Weighted cluster bounds for the Hubbard model on a chain with triangles, 9-rings and five sites per cell at n = 1

Spin-½ electrons move on an infinite one-dimensional lattice with sites A, B, C, D and E in each cell. Each cell's bonds, with the far end's cell offset in brackets, are of four types:
  α: A–B, A–D
  β: B–C, D–C(1)
  γ: B–D
  δ: B–E(1), E–D(1)
Coordination numbers are 2 for A, C and E, and 4 for B and D.

  H = −Σ_bonds t T_ij + Σ_sites U d_i,

with T_ij = Σ_σ (c†_iσ c_jσ + h.c.), n_i = n_i↑ + n_i↓ and d_i = n_i↑ n_i↓. Here t = 1 and U = 6. There is n = 1 electron per site, and e is the ground-state energy per site. How well do clusters of 2 to 7 sites, and stars, bound e from below?

Bounds are rounded outwards (lower ones down, upper ones up), and levels are rounded down unless marked “about”. Unless stated otherwise, gaps and percentages come from the printed numbers.

Single bonds. Sharing each site's terms equally among its bonds writes H − μ Σ n_i, with μ = 3, as a sum of two-site operators h.
  α, 2 per cell (1 = A, 2 = B): h = −T_12 + 3 d_1 + 1.5 d_2 − 1.5 n_1 − 0.75 n_2. With N = 0 to 4 electrons the lowest levels are 0, −1.125 − 0.125√73 ≥ −2.1931, −1.125 − 0.125√337 ≥ −3.4197, −1.125 − 0.125√73 ≥ −2.1931 and 0.
  β, 2 per cell (1 = B, 2 = C): h = −T_12 + 1.5 d_1 + 3 d_2 − 0.75 n_1 − 1.5 n_2. The levels are 0, −1.125 − 0.125√73 ≥ −2.1931, −1.125 − 0.125√337 ≥ −3.4197, −1.125 − 0.125√73 ≥ −2.1931 and 0.
  γ, 1 per cell (1 = B, 2 = D): h = −T_12 + 1.5(d_1 + d_2) − 0.75(n_1 + n_2). The levels are 0, −1.75, −0.75 − 0.25√73 ≥ −2.8861, −1.75 and 0.
  δ, 2 per cell (1 = B, 2 = E): the same h as β.
A cell has ⟨Σ n_i⟩ = 5, so e ≥ [2 × (−3.4197) + 2 × (−3.4197) − 2.8861 + 2 × (−3.4197) + 3 × 5]/5 ≥ −1.6809.

Stars. Give each site its own terms, with μ = 3, and half of each of its bonds. Its neighbours then enter through a single orbital 2, with hopping ½√(Σt²).
  A: Σt² = 2 × 1², so h = −√0.5 T_12 + 6 d_1 − 3 n_1, with lowest level −1.5 − 0.5√17 ≥ −3.5616 at N = 2.
  B and D: Σt² = 4 × 1², so h = −T_12 + 6 d_1 − 3 n_1, with lowest level −4 at N = 2.
  C: Σt² = 2 × 1², so h = −√0.5 T_12 + 6 d_1 − 3 n_1, with lowest level −1.5 − 0.5√17 ≥ −3.5616 at N = 2.
  E: Σt² = 2 × 1², so h = −√0.5 T_12 + 6 d_1 − 3 n_1, with lowest level −1.5 − 0.5√17 ≥ −3.5616 at N = 2.
So e ≥ [−3.5616 + 2 × (−4.0000) − 3.5616 − 3.5616 + 3 × 5]/5 ≥ −0.7370.

Upper bounds come from trial states. Uncorrelated sites, filled at random so as to minimize just the on-site terms, have energy 0. A Hartree–Fock state (local spins up to 0.44, a net spin of 0.10 per site) gives e ≤ −0.3926. Matrix-product states of bond dimension 16, 40 and 100 give e ≤ −0.4201, −0.4606 and −0.4815, the last with Sᶻ = 1/2 per cell. A gap is the distance from a lower bound to −0.4815, relative to the energy 0.4815 gained over the uncorrelated sites.

Anderson's clusters. Averaging a ground state over the lattice's symmetries keeps its energy and gives equivalent terms equal means. The equivalent sites are B ~ D. So if a cluster operator h has the same total coefficient, for each type of term, as one cell of H − μ Σ n_i, then 5e − 5μ = ⟨h⟩, which is at least the lowest level λ of h over all sectors of particle number and Sᶻ. Each bound has its own best μ, and a cluster's means refer to a mixture of the lowest states of h with the right density. Several clusters (I, II, …) may share h, and then their λ add. In equal sharing, each of them counts once for every symmetric copy that it has per cell. The table gives the lower bound on e when each total is shared equally, and when the shares are optimized. Sites are named by position, so B1 is site B of cell 1.
row | sites | shape | bonds | largest sector | equal weights | optimized | gap | seconds
(a) | A0 B0 D0; B0 C0 E1 | triangle; path | 2α 1γ; 1β 1δ | 9 | −0.8718 | −0.8673 | 80% | <0.1
(b) | A0 B0 C0 D0; A0 B0 D0 E1 | triangle, one dangling site; triangle, one dangling site | 2α 1β 1γ; 2α 1γ 1δ | 36 | −1.1061 | −0.9110 | 89% | 0.2
(c) | A0 B0 D0 C1 E1 | triangle, two dangling sites | 2α 1β 1γ 1δ | 100 | −0.9044 | −0.9044 | 88% | <0.1
(d) | A0 B0 C0 D0 E1 | triangle, two dangling sites | 2α 1β 1γ 1δ | 100 | −0.7756 | −0.6133 | 27% | 0.1
(e) | A0 B0 C0 D0 C1 E1 | triangle, three dangling sites | 2α 2β 1γ 1δ | 400 | −0.7276 | −0.6133 | 27% | 1
(f) | D0 A1 B1 C1 D1 E2 | triangle, three dangling sites | 2α 2β 1γ 1δ | 400 | −0.8372 | −0.5849 | 21% | 0.6
(g) | A0 B0 D0 E0 B1 C1 D1 | triangle, four dangling sites | 2α 2β 2γ 1δ | 1225 | −0.9357 | −0.8765 | 82% | 2
(h) | E0 A1 B1 C1 D1 C2 E2 | triangle, four dangling sites | 2α 2β 1γ 2δ | 1225 | −0.6048 | −0.6048 | 26% | 0.5
With equal weights (b), (c), (f) and (g) each lose to some smaller cluster. Optimized, (f) with 6 sites beats every equal-weight row.

Number the sites as listed, from 1. Row (a) has bonds α 12 13, γ 23 in I and β 12, δ 13 in II. Its optimized weights, at μ = 2.44, round to
  h on I = −2(T_12 + T_13)/2 − T_23 + 6 d_1 + 5.27(d_2 + d_3)/2 − 2.44 n_1 − 2.84(n_2 + n_3)/2.
  h on II = −2 T_12 − 2 T_13 + 6.73 d_1 + 6 d_2 + 6 d_3 − 2.04 n_1 − 2.44 n_2 − 2.44 n_3.
With 0, 1, 2, … electrons the lowest levels are about 0.00, −3.84, −6.722, −6.723, −5.58, −3.37, 0.71 on I; 0.00, −5.08, −8.76, −9.813, −7.32, −2.12, 4.89 on II. The proved minima give e ≥ [−6.7230 − 9.8132 + 2.44 × 5]/5 ≥ −0.8673.

Row (d) has bonds α 12 14, β 23, γ 24, δ 25. Its optimized weights, at μ = 2.89, round to
  h = −1.57 T_12 − 0.43 T_14 − 2 T_23 − T_24 − 2 T_25 + 6 d_1 + 12.05 d_2 − 0.05 d_4 + 6 d_3 + 6 d_5 − 2.89 n_1 − 5.73 n_2 − 0.05 n_4 − 2.89 n_3 − 2.89 n_5.
The levels are about 0.00, −7.96, −12.96, −15.50, −17.511, −17.517, −17.518, −15.28, −12.46, −7.29, 1.10. The proved minimum gives e ≥ [−17.5181 + 2.89 × 5]/5 ≥ −0.6137. A separate certificate, not shown, has less rounded coefficients, and its own minimum over all particle numbers gives −0.6133.

Row (f) has bonds α 23 25, β 14 34, γ 35, δ 36. In its certificate, at μ = 2.96, h is the sum over rows of the coefficient times the average of the operators.
operators | equal share | mean at equal shares (uncertified) | optimized coefficient, rounded
T_ij on α bonds, total −2:
  T_23 | 1/2 | 0.33 | −1.56
  T_25 | 1/2 | 1.24 | −0.44
T_ij on β bonds, total −2:
  T_14 | 1/2 | 1.24 | −0.32
  T_34 | 1/2 | 0.41 | −1.68
d_i on B and D, total 12:
  d_1 | 1/3 | 0.06 | −0.16
  d_3 | 1/3 | 0.15 | 12.04
  d_5 | 1/3 | 0.06 | 0.12
n_i on B and D, total −5.92:
  n_1 | 1/3 | 1.01 | 0.07
  n_3 | 1/3 | 1.02 | −5.86
  n_5 | 1/3 | 0.97 | −0.13
The terms that leave no choice add −T_35 − 2 T_36 + 6 d_2 + 6 d_4 + 6 d_6 − 2.96 n_2 − 2.96 n_4 − 2.96 n_6.
The levels are about 0.00, −7.90, −12.83, −15.46, −17.62, −17.729, −17.726, −17.721, −17.63, −15.38, −12.63, −7.70, 0.40. The proved minimum gives e ≥ [−17.7289 + 2.96 × 5]/5 ≥ −0.5858. A separate certificate with less rounded coefficients gives −0.5849. Equal weights let ⟨T_25⟩ exceed ⟨T_23⟩ by 0.91, and the optimum brings both to about 0.59.

Reweighting (f) gains 0.2523, or 71% of its gap at equal weights. By the unrounded bounds of separate runs, reweighting only T_ij gives 39% of that gain, only d_i gives 9% and only n_i gives 1%. Reweighting all but T_ij gives 19%, all but d_i gives 39% and all but n_i gives 63%.

The gap 0.1034 of (f) splits among the terms of H by the difference of their uncertified means:
term | coefficient per site | mean in the bound | in the best trial state | part of the gap
T_ij on α bonds | −0.4 | 0.58770 | 0.66788 | −0.0321
T_ij on β bonds | −0.4 | 0.75637 | 0.71356 | 0.0171
T_ij on γ bonds | −0.2 | 0.45030 | 0.25613 | 0.0388
T_ij on δ bonds | −0.4 | 1.05954 | 0.69685 | 0.1451
d_i on A | 1.2 | 0.04492 | 0.04313 | −0.0021
d_i on B and D | 2.4 | 0.10406 | 0.08452 | −0.0469
d_i on C | 1.2 | 0.06279 | 0.06166 | −0.0014
d_i on E | 1.2 | 0.07302 | 0.06032 | −0.0152
These approximate parts add up to 0.1033.

Result: −0.5849 ≤ e ≤ −0.4815, a gap of 21%. The lower bound comes from the separate certificate for row (f). The best mean-field energy found, −0.3926, is too high by 0.0889 to 0.1923.